Order of two Bloch levels at M in a hexagonal lattice with plane group p6

A particle in the infinite continuum has H = −∇² + V, with

V = 0.3 C₁ − 0.2 C₂ − 0.2 C₃
C₁ = cos x + cos y + cos(x − y)
C₂ = cos(3x − y) + cos(2x − 3y) + cos(x + 2y)
C₃ = cos 3x + cos 3y + cos(3x − 3y)

The coordinates are the phases bᵢ·r of the cell's reciprocal basis, so ∇² = ∂x² + ∂x∂y + ∂y², with energies in units of ħ²b₁²/2m. Reciprocal vectors G = (h, j) have integer entries, and |G|² = h² + hj + j².

At Bloch vector k = (1/2, 0), sector A is even under (x, y) → (−x, −y). Sector B is odd under (−x, −y). Bound their lowest levels, E_A and E_B, and Δ = E_B − E_A.

Bounds are rounded outwards (lower ones down, upper ones up), and each term in a sum's upper bound is rounded up. Percentages, and bounds on Δ for this V, come from the printed numbers.

Term by term V ≥ −(0.3×3 + 0.2×3 + 0.2×3) = −2.1, and subdividing the cell proves V ≥ v = −0.828.

Sector A has symmetrized waves of kinetic energy 0.25, 0.75, 1.75, …, of which 16 are needed.

function | kinetic energy t | mean square
f₁ = cos(x/2) | 0.25 | 1/2
f₂ = cos(x/2 − y) | 0.75 | 1/2
f₃ = cos(3x/2 − y) | 1.75 | 1/2
f₄ = cos(x/2 + y) | 1.75 | 1/2
f₅ = cos(3x/2) | 2.25 | 1/2
f₆ = cos(5x/2 − y) | 4.75 | 1/2
f₇ = cos(x/2 + 2y) | 5.25 | 1/2
f₈ = cos(5x/2) | 6.25 | 1/2
f₉ = cos(3x/2 − 3y) | 6.75 | 1/2
f₁₀ = cos(5x/2 − 3y) | 7.75 | 1/2
f₁₁ = cos(x/2 − 3y) | 7.75 | 1/2
f₁₂ = cos(3x/2 + 2y) | 9.25 | 1/2
f₁₃ = cos(7x/2 − y) | 9.75 | 1/2
f₁₄ = cos(7x/2 − 3y) | 10.75 | 1/2
f₁₅ = cos(x/2 + 3y) | 10.75 | 1/2
f₁₆ = cos(7x/2) | 12.25 | 1/2

C₁f₁ = (1/2) f₁ + f₂ + (1/2) f₃ + (1/2) f₄ + (1/2) f₅
C₂f₁ = (1/2) f₆ + (1/2) f₇ + (1/2) f₉ + (1/2) f₁₀ + (1/2) f₁₂ + (1/2) f₁₃
C₃f₁ = (1/2) f₈ + (1/2) f₁₀ + (1/2) f₁₁ + (1/2) f₁₄ + (1/2) f₁₅ + (1/2) f₁₆
Vf₁ = 0.15 f₁ + 0.3 f₂ + 0.15 f₃ + 0.15 f₄ + 0.15 f₅ − 0.1 f₆ − 0.1 f₇ − 0.1 f₈ − 0.1 f₉ − 0.2 f₁₀ − 0.1 f₁₁ − 0.1 f₁₂ − 0.1 f₁₃ − 0.1 f₁₄ − 0.1 f₁₅ − 0.1 f₁₆

So f₁ has energy θ = 0.25 + 0.15 = 0.4, and squared couplings (after normalization) w₂ = 0.3² = 0.09, w₃ = 0.15² = 0.0225, w₄ = 0.15² = 0.0225, w₅ = 0.15² = 0.0225, w₆ = 0.1² = 0.01, w₇ = 0.1² = 0.01, w₈ = 0.1² = 0.01, w₉ = 0.1² = 0.01, w₁₀ = 0.2² = 0.04, w₁₁ = 0.1² = 0.01, w₁₂ = 0.1² = 0.01, w₁₃ = 0.1² = 0.01, w₁₄ = 0.1² = 0.01, w₁₅ = 0.1² = 0.01 and w₁₆ = 0.1² = 0.01. W = V − v is nonnegative with mean 0.978 in f₁, so Cauchy–Schwarz gives W ≥ |Wf₁⟩⟨Wf₁|/⟨f₁, Wf₁⟩ (Aronszajn). This rank-one term lifts the lowest level of −∇² + v from −0.578 to at least E, for any E between that and the next level, −0.078, at which Σ w/(t + v − E) ≤ 0.978²/(E + 0.578) − 0.978. At E = −0.16 the left side is 0.09/0.082 + 0.045/1.082 + 0.0225/1.582 + 0.01/4.082 + 0.01/4.582 + 0.01/5.582 + 0.01/6.082 + 0.05/7.082 + 0.01/8.582 + 0.01/9.082 + 0.02/10.082 + 0.01/11.582 ≤ 1.098 + 0.042 + 0.015 + 0.003 + 0.003 + 0.002 + 0.002 + 0.008 + 0.002 + 0.002 + 0.002 + 0.001 = 1.180 and the right is at least 1.31, so E_A ≥ −0.16. V averages 0 in f₂, so f₁ + u f₂ has energy (0.4 + 0.6 u + 0.75 u²)/(1 + u²), and u = −0.57 gives E_A ≤ 0.23.

Sector B starts at t = 0.25, 0.75, 1.75, …, of which 15 are needed.

function | t | mean square
g₁ = sin(x/2) | 0.25 | 1/2
g₂ = sin(3x/2 − y) | 1.75 | 1/2
g₃ = sin(x/2 + y) | 1.75 | 1/2
g₄ = sin(3x/2) | 2.25 | 1/2
g₅ = sin(5x/2 − y) | 4.75 | 1/2
g₆ = sin(x/2 + 2y) | 5.25 | 1/2
g₇ = sin(5x/2) | 6.25 | 1/2
g₈ = sin(3x/2 − 3y) | 6.75 | 1/2
g₉ = sin(5x/2 − 3y) | 7.75 | 1/2
g₁₀ = sin(x/2 − 3y) | 7.75 | 1/2
g₁₁ = sin(3x/2 + 2y) | 9.25 | 1/2
g₁₂ = sin(7x/2 − y) | 9.75 | 1/2
g₁₃ = sin(7x/2 − 3y) | 10.75 | 1/2
g₁₄ = sin(x/2 + 3y) | 10.75 | 1/2
g₁₅ = sin(7x/2) | 12.25 | 1/2

C₁g₁ = −(1/2) g₁ + (1/2) g₂ + (1/2) g₃ + (1/2) g₄
C₂g₁ = −(1/2) g₅ − (1/2) g₆ − (1/2) g₈ + (1/2) g₉ + (1/2) g₁₁ + (1/2) g₁₂
C₃g₁ = −(1/2) g₇ − (1/2) g₉ + (1/2) g₁₀ + (1/2) g₁₃ + (1/2) g₁₄ + (1/2) g₁₅
Vg₁ = −0.15 g₁ + 0.15 g₂ + 0.15 g₃ + 0.15 g₄ + 0.1 g₅ + 0.1 g₆ + 0.1 g₇ + 0.1 g₈ − 0.1 g₁₀ − 0.1 g₁₁ − 0.1 g₁₂ − 0.1 g₁₃ − 0.1 g₁₄ − 0.1 g₁₅

Here θ = 0.25 − 0.15 = 0.1, and w₂ = 0.15² = 0.0225, w₃ = 0.15² = 0.0225, w₄ = 0.15² = 0.0225, w₅ = 0.1² = 0.01, w₆ = 0.1² = 0.01, w₇ = 0.1² = 0.01, w₈ = 0.1² = 0.01, w₁₀ = 0.1² = 0.01, w₁₁ = 0.1² = 0.01, w₁₂ = 0.1² = 0.01, w₁₃ = 0.1² = 0.01, w₁₄ = 0.1² = 0.01 and w₁₅ = 0.1² = 0.01. Now W has mean 0.678, and E = −0.08 lies between −0.578 and −0.078. The sum is 0.045/1.002 + 0.0225/1.502 + 0.01/4.002 + 0.01/4.502 + 0.01/5.502 + 0.01/6.002 + 0.01/7.002 + 0.01/8.502 + 0.01/9.002 + 0.02/10.002 + 0.01/11.502 ≤ 0.045 + 0.015 + 0.003 + 0.003 + 0.002 + 0.002 + 0.002 + 0.002 + 0.002 + 0.002 + 0.001 = 0.079, against 0.678²/0.498 − 0.678 ≥ 0.245, so E_B ≥ −0.08. V averages 0 in g₂, so g₁ + u g₂ has energy (0.1 + 0.3 u + 1.75 u²)/(1 + u²), and u = −0.09 gives E_B ≤ 0.09.

So far −0.31 ≤ Δ ≤ 0.25, which leaves the order open. Now let P project on a sector's n functions of least kinetic energy, listed above or not. Ritz's upper bound ignores the rest. Schur's lower bound keeps the couplings to them, but lowers V to −0.828 among them. Aronszajn's lowers W = V + 0.828 ≥ 0 to WP(PWP)⁻¹PW, and also bounds the second level, which Temple's inequality needs.

sector | n | Ritz (upper) | Schur | Aronszajn | Temple | (upper − best lower)/splitting | time
A | 1 | 0.40 | −0.24 | −0.16 | −7.49 | 388% | 9 ms
A | 4 | 0.224 | 0.193 | 0.194 | 0.010 | 21% | 11 ms
A | 9 | 0.212 | 0.199 | 0.199 | 0.065 | 9.0% | 5 ms
A | 21 | 0.2019 | 0.2005 | 0.2005 | 0.1754 | 0.97% | 11 ms
A | 48 | 0.2006522 | 0.2006500 | 0.2006500 | 0.2005481 | 0.0015% | 14 ms
B | 1 | 0.10 | −0.08 | −0.08 | no bound | 125% | 3 ms
B | 4 | 0.074 | 0.050 | 0.052 | −0.100 | 15% | 4 ms
B | 9 | 0.067 | 0.055 | 0.055 | −0.069 | 8.3% | 4 ms
B | 21 | 0.05705 | 0.05618 | 0.05619 | 0.04081 | 0.60% | 4 ms
B | 48 | 0.0562437 | 0.0562421 | 0.0562421 | 0.0561692 | 0.0011% | 12 ms

Hence −0.1444101 ≤ Δ ≤ −0.1444063, and B is lower. Among all the levels at this k (uncertified), E_A is band 2 and E_B is band 1.

First-order perturbation theory gives Δ = −0.3. Second order gives 0.4 − 0.09/0.5 − 0.045/1.5 − 0.0225/2 − 0.01/4.5 − 0.01/5 − 0.01/6 − 0.01/6.5 − 0.05/7.5 − 0.01/9 − 0.01/9.5 − 0.02/10.5 − 0.01/12 ≈ 0.1598 for A, which is provably too low, by about 28% of |Δ|. For B it gives 0.1 − 0.045/1.5 − 0.0225/2 − 0.01/4.5 − 0.01/5 − 0.01/6 − 0.01/6.5 − 0.01/7.5 − 0.01/9 − 0.01/9.5 − 0.02/10.5 − 0.01/12 ≈ 0.0451, which is provably too low, by about 7.7% of |Δ|.

By Hellmann–Feynman, ⟨C⟩ is a level's slope in that term's amplitude. The means in the converged states are uncertified, and the last column is proved.

term | mean in f₁ | in state A | in g₁ | in state B | Δ without the term
C₁ | 1/2 | −0.53 | −1/2 | −0.69 | [0.00588, 0.00589]
C₂ | 0 | 0.07 | 0 | 0.06 | [−0.146, −0.145]
C₃ | 0 | 0.06 | 0 | 0.05 | [−0.146, −0.145]

Removing C₁ reverses the order.